Spectral gap of a quantum graph with nine vertices and 17 wires

The wires are AB, AD, AH, AI, BC, BE, BH, CD, CF, DE, DI, EF, EI, FG, FH, GH, GI of length 1. The Hamiltonian is −d²/dx², with ψ continuous and outgoing slopes that add up to zero at each vertex, so λ₁ = 0. Bound the gap λ₂. How far does it rise when two vertices are merged?

Bounds are rounded outwards (lower ones down, upper ones up). Percentages and ratios come from the printed bounds.

No single cut disconnects the graph, so rearrangement compares it with a ring of the same length 17: λ₂ ≥ 4π²/289 ≥ 0.136.

From above, take ψ linear on each wire, with A = −5, B = −1, C = −2, D = −11, E = −5, F = 10, G = 12, H = 10, I = −5.

wire | ℓ | ∫ψ′² | ∫ψ | ∫ψ²
AB | 1 | 16 | −3 | 31/3
AD | 1 | 36 | −8 | 67
AH | 1 | 225 | 5/2 | 25
AI | 1 | 0 | −5 | 25
BC | 1 | 1 | −3/2 | 7/3
BE | 1 | 16 | −3 | 31/3
BH | 1 | 121 | 9/2 | 91/3
CD | 1 | 81 | −13/2 | 49
CF | 1 | 144 | 4 | 28
DE | 1 | 36 | −8 | 67
DI | 1 | 36 | −8 | 67
EF | 1 | 225 | 5/2 | 25
EI | 1 | 0 | −5 | 25
FG | 1 | 4 | 11 | 364/3
FH | 1 | 0 | 10 | 100
GH | 1 | 4 | 11 | 364/3
GI | 1 | 289 | 7/2 | 109/3
all | 17 | 1234 | 1 | 2431/3

With its mean removed, λ₂ ≤ 1234/(2431/3 − 1²/17) = 31467/20662 ≤ 1.523.

On all such functions, ∫ψ′² − 1.5∫ψ² has the diagonal (2, 2, 1.5, 2, 2, 2, 1.5, 2, 2) and the off-diagonals −1.25 for ℓ = 1. Of its pivots 2.00, 1.22, 0.218, −18.6, 3.90, 2.25, 0.805, 0.621, 0.415, one is negative, so these functions' gap exceeds 1.5. The rest of a general ψ vanishes at the vertices, adds its energy without a cross term, and costs at least π². By Cauchy–Schwarz, 1/λ₂ ≤ 1/1.5 + 1/π², so λ₂ ≥ 1.302. Dividing the wires into equal elements, the same two arguments give:

length | nodes | lower | upper | width/upper | time
1 | 9 | 1.31 | 1.53 | 14% | 1 ms
1/2 | 26 | 1.351 | 1.400 | 3.5% | 2 ms
1/4 | 60 | 1.358 | 1.371 | 0.95% | 5 ms
1/8 | 128 | 1.3603 | 1.3634 | 0.23% | 10 ms

On a wire of length ℓ, a solution of energy k² is fixed by its end values, which allows an exact count. The number of levels below k² is Σ⌊kℓ/π⌋ plus the number of negative Gaussian pivots of the vertex matrix with diagonal Σ cot kℓ and off-diagonals −1/sin kℓ.

Here every kℓ is below π, so only the pivots count.

k | pivots, A to I | count
1.1665 | 1.71, 1.02, 0.124, −26.3, 3.27, 1.89, 0.659, 0.393, 0.0054 | 1
1.1666 | 1.71, 1.02, 0.123, −26.5, 3.27, 1.89, 0.659, 0.391, −0.0013 | 2

The count alone gives 1.36072 ≤ λ₂ ≤ 1.36096, and its lower bound is 10 times the first one.

Merging is one constraint, so the new gap lies between λ₂ and λ₃. The same count gives λ₃ ≤ 1.636, and is repeated for eight of the 36 pairs, starting where the trial ψ differs most.

merged | trial ψ at its vertices | new λ₂ ≥ | new λ₂ ≤ | change of midpoint
D with G | −11, 12 | 1.5897 | 1.5898 | +17%
G with I | 12, −5 | 1.6290 | 1.6291 | +20%
F with I | 10, −5 | 1.4727 | 1.4728 | +8.2%
C with H | −2, 10 | 1.4309 | 1.4310 | +5.2%
A with D | −5, −11 | 1.3982 | 1.3983 | +2.7%
B with I | −1, −5 | 1.3691 | 1.3692 | +0.61%
G with H | 12, 10 | 1.3639 | 1.3640 | +0.23%
F with H | 10, 10 | 1.3611 | 1.3612 | +0.02%

Among these, the largest rise is 20%, for G with I.